Lehmann's bounds on two ¹A₁ levels of BeH₃⁵⁺ (75° rhombus, R = 1.25 bohr)

Two electrons move in the continuum around fixed nuclei: H(1), Be, H(2) and H(3) go round a rhombus of side R, whose angle at H(1) is 75°, where R = 1.25. In atomic units Ĥ = h₁ + h₂ + 1/r₁₂, with h = −∇²/2 − 1/r_H(1) − 4/r_Be − 1/r_H(2) − 1/r_H(3). Energies omit the nuclear repulsion, 2·1/1.25 + 2·4/1.25 + 4/1.522 + 1/1.983 ≈ 11.132. The point group is C2v, with H(1) at (0, 0.99, −0.33), Be at (0, 0, 0.43), H(2) at (0, −0.99, −0.33) and H(3) at (0, 0, −1.09). In the sector ¹A₁ (totally symmetric), the levels are E₀ ≤ E₁ ≤ …, with each multiplet counted once. Enclose the lowest few together.

Energy bounds are rounded outwards (lower ones and ρ down, upper ones up), and certified gaps are rounded up. The height above E₀ and its percentage come from the printed bounds.

The states of h below −1.1 are counted by the eigenvalues above 1 of its Birman–Schwinger kernel. Expanding that in 2024 Sturmians, with a bound on the rest, shows that eigenvalue number 31 is at most 0.973, so there are only 30: 13×a₁ + 7×b₂ + 7×b₁ + 3×a₂. Gaussian orbitals |i⟩ approximate those, and 4×a₁ + 2×b₂ + b₁ more allow for correlation. Bounds on their residuals prove h ≥ Σ eᵢ|i⟩⟨i| − 1.1(1 − P), where P projects on all 37. These are the main ones used below, with their radius about the centre of charge, their mean inverse distance from each kind of centre (which shows where they sit) and their e:

orbital | √⟨r²⟩ | ⟨1/r_H(1)⟩ | ⟨1/r_Be⟩ | ⟨1/r_H(3)⟩ | e
1a₁ | 0.600 | 0.81 | 3.99 | 0.67 | −10.274
2a₁ | 1.07 | 1.01 | 1.08 | 1.23 | −4.970
3a₁ | 1.5 | 0.63 | 1.10 | 0.51 | −3.588
4a₁ | 1.6 | 0.75 | 0.77 | 1.17 | −2.984
5a₁ | 1.8 | 0.71 | 0.73 | 0.61 | −2.535
6a₁ | 2.2 | 0.53 | 0.59 | 0.58 | −2.323
7a₁ | 2.9 | 0.39 | 0.56 | 0.33 | −1.865

Without repulsion a configuration has its bare energy, the sum of its e. A state with an electron outside P is only known to lie above −10.274 − 1.1 = −11.374, a ceiling on every bound from these orbitals. Bazley's projection restores part of the repulsion: by Cauchy–Schwarz, 1/r₁₂ is at least the operator that is (Q r₁₂ Q)⁻¹ on a set Q of configurations and 0 elsewhere, so that replacement lowers every level.

Alone in Q, a configuration is lifted by 1/⟨r₁₂⟩, which is less than its true ⟨1/r₁₂⟩, while the others stay at their bare energies. The lowest few are:

sector | configuration | bare | ⟨r₁₂⟩ | bare + 1/⟨r₁₂⟩ | ⟨1/r₁₂⟩
¹A₁ | (1a₁)² | −10.274 − 10.274 = −20.548 | 0.5495 | −18.73 | 2.49
¹A₁ | 1a₁ 2a₁ | −10.274 − 4.970 = −15.244 | 1.245 | −14.44 | 1.08
¹A₁ | 1a₁ 3a₁ | −10.274 − 3.588 = −13.862 | 1.301 | −13.09 | 1.06
¹A₁ | 1a₁ 4a₁ | −10.274 − 2.984 = −13.258 | 1.686 | −12.66 | 0.781
¹A₁ | 1a₁ 5a₁ | −10.274 − 2.535 = −12.809 | 1.829 | −12.26 | 0.713
¹A₁ | 1a₁ 6a₁ | −10.274 − 2.323 = −12.597 | 2.156 | −12.13 | 0.578
¹A₁ | 1a₁ 7a₁ | −10.274 − 1.865 = −12.139 | 2.602 | −11.75 | 0.544

That projection supplies a ρ ≤ Eₙ. Take the lowest n Ritz functions ψ of K correlated Gaussians, with upper bounds λ and residuals r = (Ĥ − λ)ψ. If their matrix of (Ĥ − x)(Ĥ − ρ) has k negative eigenvalues, then at least k levels lie between x and ρ, so Eₙ₋ₖ > x. That is Lehmann's bound. Even with half its kinetic energy, h is certified to stay above −19.8. So with T the electrons' kinetic energy and any s > 0, Ĥ + c ≥ (T + s)/2 for c = 39.6 + s/2. Dividing the product by Ĥ + c gives a weighted bound, in which (ρ + c)μ takes the place of ‖r‖² when x is near λ, for a certified μ ≥ 2⟨r|(T + s)⁻¹|r⟩. For comparison, "one by one" estimates the gap from applying that to single functions from the top down, each taking as its ρ the better of the result for the level above and Bazley's bound on it.

¹A₁ has 17·18/2 (a₁⊗a₁) + 9·10/2 (b₂⊗b₂) + 8·9/2 (b₁⊗b₁) + 3·4/2 (a₂⊗a₂) = 240 configurations. With Q made from the lowest orbitals:

orbitals | size of Q | E₀ ≥ | E₁ ≥ | E₂ ≥
1 | 1 | −18.729 | −15.244 | −13.862
2 | 3 | −18.694 | −14.414 | −13.862
3 | 4 | −18.692 | −14.410 | −13.862
4 | 5 | −18.689 | −14.409 | −13.862
6 | 12 | −18.652 | −14.385 | −13.064
9 | 21 | −18.641 | −14.369 | −13.061
13 | 34 | −18.635 | −14.359 | −13.058
30 | 153 | −18.614 | −14.346 | −13.020
33 | 190 | −18.581 | −14.322 | −13.017
37 | 240 | −18.421 | −14.288 | −12.954

Take n = 2, ρ = −12.954, s = 10 and c = 44.6. In brackets is each Ritz value's gap to its weighted lower bound, with both rounded outwards:

K | λ₀ | λ₁ | seconds
8 | −18.168 (0.901) | −14.086 (4.544) | 0.2
16 | −18.195 (0.224) | −14.203 (1.352) | 0.4
32 | −18.208 (0.034) | −14.229 (0.299) | 1.0
64 | −18.2104 (0.0043) | −14.235 (0.047) | 3.3
128 | −18.21072 (0.00055) | −14.2361 (0.0042) | 12
256 | −18.210754 (0.000070) | −14.23619 (0.00083) | 45

At K = 256, the certified gaps compare with the estimates from the matrix's diagonal alone:

level | ‖r‖²/(ρ − λ) | unweighted gap | μ(ρ + c)/(ρ − λ) | weighted gap | one by one
E₀ | 1.36/5.256754 ≈ 0.26 | 0.27 | 1.14×10⁻⁵·31.646/5.256754 ≈ 6.9×10⁻⁵ | 0.000070 | 8.7×10⁻⁵
E₁ | 1.38/1.28219 ≈ 1.1 | 1.1 | 3.35×10⁻⁵·31.646/1.28219 ≈ 0.00083 | 0.00083 | 0.00083

level | leading configurations (uncertified) | best enclosure | height above E₀
E₀ | (1a₁)² 98% | [−18.210824, −18.210754] | —
E₁ | 1a₁ 2a₁ 96% | [−14.23702, −14.23619] | [3.973734, 3.974634] (±0.011%)